Ranking 4 shapes of H₈⁷⁺

Shape I: Sites 1–8 are fixed at (0,0,0), (0,0,1), (0,0,2), (0,1,1), (0,1,2), (1,0,1), (1,0,2) and (1,1,2), in units of 1.6.
Shape II: Sites 1–8 are fixed at (0,0,0), (0,0,1), (0,1,0), (1,0,1), (1,1,0), (1,1,1), (1,2,0) and (2,1,1), in units of 1.6.
Shape III: Sites 1–8 are fixed at (0,0,0), (0,0,1), (0,1,1), (1,0,0), (1,0,1), (1,1,1), (2,0,0) and (2,1,1), in units of 1.6.
Shape IV: Sites 1–8 are fixed at (0,0,1), (0,1,0), (0,1,1), (1,1,0), (1,1,1), (1,2,0), (1,2,1) and (2,2,1), in units of 1.6.
Each site holds a proton. An electron in ℝ³ has H = −½Δ − Σ Zᵢ/rᵢ in atomic units, Zᵢ being the 8 charges and rᵢ its distances to them. How do I, II, III and IV rank by the ground energy E, and by E + U with the nuclear repulsion U?

Bounds are rounded outwards (lower ones down, upper ones up). Differences and the percentage come from the printed bounds.

First, each one's point group, its repulsion, and the upper bound from an atomic orbital exp(−Zᵢrᵢ) on the best site:
I (Cs): U = 10/1.6 + 11/√5.12 + 3/√7.68 + 1/3.2 + 2/√12.8 + 1/√15.36 is in [13.320563, 13.320564]. Site 2 feels the potential 4/1.6 + 2/2.26 + 1/2.77 ≈ 3.75, and gives E ≤ −3.94.
II (C₂): U = 8/1.6 + 10/√5.12 + 4/√7.68 + 4/√12.8 + 2/√15.36 is in [12.491137, 12.491138]. Site 5 feels the potential 3/1.6 + 3/2.26 + 1/2.77 ≈ 3.56, and gives E ≤ −3.81.
III (Cs): U = 9/1.6 + 9/√5.12 + 4/√7.68 + 2/3.2 + 2/√12.8 + 2/√15.36 is in [12.740178, 12.740179]. Site 5 feels the potential 3/1.6 + 4/2.26 ≈ 3.64, and gives E ≤ −3.88.
IV (Cs): U = 9/1.6 + 10/√5.12 + 4/√7.68 + 2/√12.8 + 2/√15.36 + 1/√20.48 is in [12.778091, 12.778092]. Site 5 is as in III.

By Lieb's monotonicity theorem, E can't fall if none of the 28 distances shrinks. No matching of equal nuclei does that for any two of I, II, III and IV.

Write E = −k²/2. Relative to −½Δ + k²/2, each k/rᵢ has the eigenvalue 1/n on the nth shell of Sturmians (hydrogen orbitals with exponent k) about its site. Raising these to 1/(N+1) past shell N can only strengthen the attraction, and dropping them only weaken it, so finite matrices enclose E (Birman–Schwinger). The table has these enclosures, and how many of the 6 pairs they order.
N | I | II | III | IV | by E | by E+U | time
2 | [−5.85, −2.72] | [−5.80, −2.50] | [−5.83, −2.58] | [−5.83, −2.61] | 0 | 0 | 70 ms
4 | [−4.65, −4.24] | [−4.42, −3.93] | [−4.51, −4.02] | [−4.54, −4.03] | 0 | 1 | 90 ms
6 | [−4.591, −4.538] | [−4.352, −4.298] | [−4.439, −4.385] | [−4.464, −4.401] | 5 | 5 | 0.3 s
9 | [−4.580, −4.568] | [−4.340, −4.326] | [−4.428, −4.414] | [−4.453, −4.439] | 6 | 5 | 2.9 s

N = 9 leaves open III/IV in E + U. The ground state is invariant under its point group, and the same shells give a floor ρ under the second invariant level. So an invariant Gaussian trial function with variance σ² has Temple's E ≥ ⟨H⟩ − σ²/(ρ − ⟨H⟩).
III: 503 functions (27 s) give E ≤ ⟨H⟩ ≤ −4.4229401 and σ² ≤ 4.46×10⁻⁵; with ρ = −3.67, E(III) ≥ −4.4229401 − 4.46×10⁻⁵/0.7529401 ≥ −4.423000.
IV: 503 functions (27 s) give E ≤ ⟨H⟩ ≤ −4.4476469 and σ² ≤ 3.73×10⁻⁵; with ρ = −3.58, E(IV) ≥ −4.4476469 − 3.73×10⁻⁵/0.8676469 ≥ −4.447690.

With the best bounds above, the differences in E are IV − I in [0.120, 0.133], III − IV in [0.02464, 0.02475] and II − III in [0.082, 0.097]. So I < IV < III < II. The widest enclosure is 6.1% of the least difference between I and II, 0.228. The differences in E + U are III − II in [0.152, 0.167], IV − III in [0.01316, 0.01327] and I − IV in [0.410, 0.423]. So II < III < IV < I.